A ground-state bootstrap for a spin-½ chain of period two with XXX, YXY, ZX and XZ terms

Each cell n ∈ ℤ has two spins ½, with Pauli matrices (Xₙ, Yₙ, Zₙ) and (X′ₙ, Y′ₙ, Z′ₙ), and

H = Σₙ [−X′ₙXₙ₊₁X′ₙ₊₁ + 0.5 YₙX′ₙYₙ₊₁ − 0.5 Z′ₙXₙ₊₁ + XₙZ′ₙ].

Without a trial state, bound ⟨Z′ₙXₙ₊₁⟩ and the energy per cell, e, in every translation-invariant ground state.

Bounds are rounded outwards (lower ones down, upper ones up). Widths and percentages come from the printed bounds.

A ground state is stationary and no local operator A can lower its energy, so ⟨[H, A]⟩ = 0 and ⟨A†[H, A]⟩ ≥ 0. For example,

[H, Xₙ] = 2i(−0.5Yₙ₋₁X′ₙ₋₁Zₙ − 0.5ZₙX′ₙYₙ₊₁),
[H, Zₙ] = 2i(0.5Z′ₙ₋₁Yₙ − YₙZ′ₙ + 0.5Yₙ₋₁X′ₙ₋₁Xₙ + X′ₙ₋₁YₙX′ₙ + 0.5XₙX′ₙYₙ₊₁),
[H, X′ₙ] = 2i(XₙY′ₙ − 0.5Y′ₙXₙ₊₁),
[H, Z′ₙ] = 2i(X′ₙ₋₁XₙY′ₙ − 0.5YₙY′ₙYₙ₊₁ + Y′ₙXₙ₊₁X′ₙ₊₁).

A semidefinite program over locally translation-invariant density matrices on four spins (ordered 1, 1′, 2, …) gives only ⟨Z′ₙXₙ₊₁⟩ ≥ −1. Each line adds one equation, or the real part of one inequality, rescaled and with its strings translated to the origin. It was picked for its gain and brevity, from up to 12 violated ones tried at that step. Its value at the previous optimum and the program's new bound follow. Any last steps that gained almost nothing are left out.
- A = Y₁X′₁: ⟨Z′₁X₂ + X′₁X₂X′₂⟩ ≥ 0 (was −1.00), and now ⟨Z′ₙXₙ₊₁⟩ ≥ −0.708.
- A = 3X′₁ − iX₁Y′₁: ⟨20X₁Z′₁ − 10Z′₁X₂ − 6X₁X₂ + Y₁X′₁Y₂ − 4X′₁X₂X′₂⟩ ≤ −12 (was 1.87), and still ⟨Z′ₙXₙ₊₁⟩ ≥ −0.708.
- A = 2Y₁X′₁ + Z₁Y′₁: ⟨10Z′₁X₂ − 4X₁X₂ − 4Z′₁Z′₂ − Y₁X′₁Y₂ + 10X′₁X₂X′₂⟩ ≥ 0 (was −6.50), and now ⟨Z′ₙXₙ₊₁⟩ ≥ −0.484.

Starting afresh from e ≤ 1.903:
- A = Y₁ − iZ₁Z′₁: ⟨4X₁Z′₁ − 2Z′₁X₂ − 2Z′₁Z′₂ + Y₁X′₁Y₂ − 4X′₁X₂X′₂⟩ ≤ −4 (was 9.02), and now e ≤ −0.440.
- A = X₁: ⟨Y₁X′₁Y₂⟩ ≤ 0 (was 0.45), and now e ≤ −0.499.
The short conditions tried left ⟨Z′ₙXₙ₊₁⟩ ≤ 1 almost or wholly unchanged.

The state may be averaged over complex conjugation and over the Pauli strings that commute with H, which settles many equations. With the remaining ones that fit the window (for single strings A within it), and the inequalities of all A on k adjacent spins, the bounds are as follows. Widths are those of e, relative to the estimate |e| ≈ 1.74916 from the trial state below.

spins | k | equations | ⟨Z′ₙXₙ₊₁⟩ | e | width / |e| | time
4 | 2 | 0 | −0.470 to 1 | −1.903 to −0.827 | 62% | 0.1 s
5 | 2 | 0 | −0.464 to 1 | −1.871 to −0.827 | 60% | 0.2 s
6 | 3 | 13 | −0.195 to 0.917 | −1.7984 to −1.158 | 37% | 1 s
7 | 3 | 56 | −0.155 to 0.901 | −1.786 to −1.182 | 35% | 28 s

A matrix-product state of bond dimension 32 has ⟨Z′ₙXₙ₊₁⟩ = 0.8299 and proves e ≤ −1.74916. On six spins:

conditions | ⟨Z′ₙXₙ₊₁⟩
equations only | −0.922 to 0.922
equations, k = 1 | −0.858 to 0.922
equations, k = 2 | −0.375 to 0.922
equations, k = 3 | −0.195 to 0.917
e ≤ −1.74916 only | 0.592 to 0.926
equations, k = 3, e ≤ −1.74916 | 0.656 to 0.871

The interval from commutators, of width 1.112, is 3.3 times wider than the one from the trial energy, of width 0.334. On six spins positivity alone gives e ≥ −1.8025, and commutators raise that to −1.7984, closing about 8% of its gap to −1.74916. Without a trial state, the best bounds are −0.155 ≤ ⟨Z′ₙXₙ₊₁⟩ ≤ 0.901 and −1.786 ≤ e ≤ −1.182. They come from the first table's row for seven spins. The programs' certificates are not printed.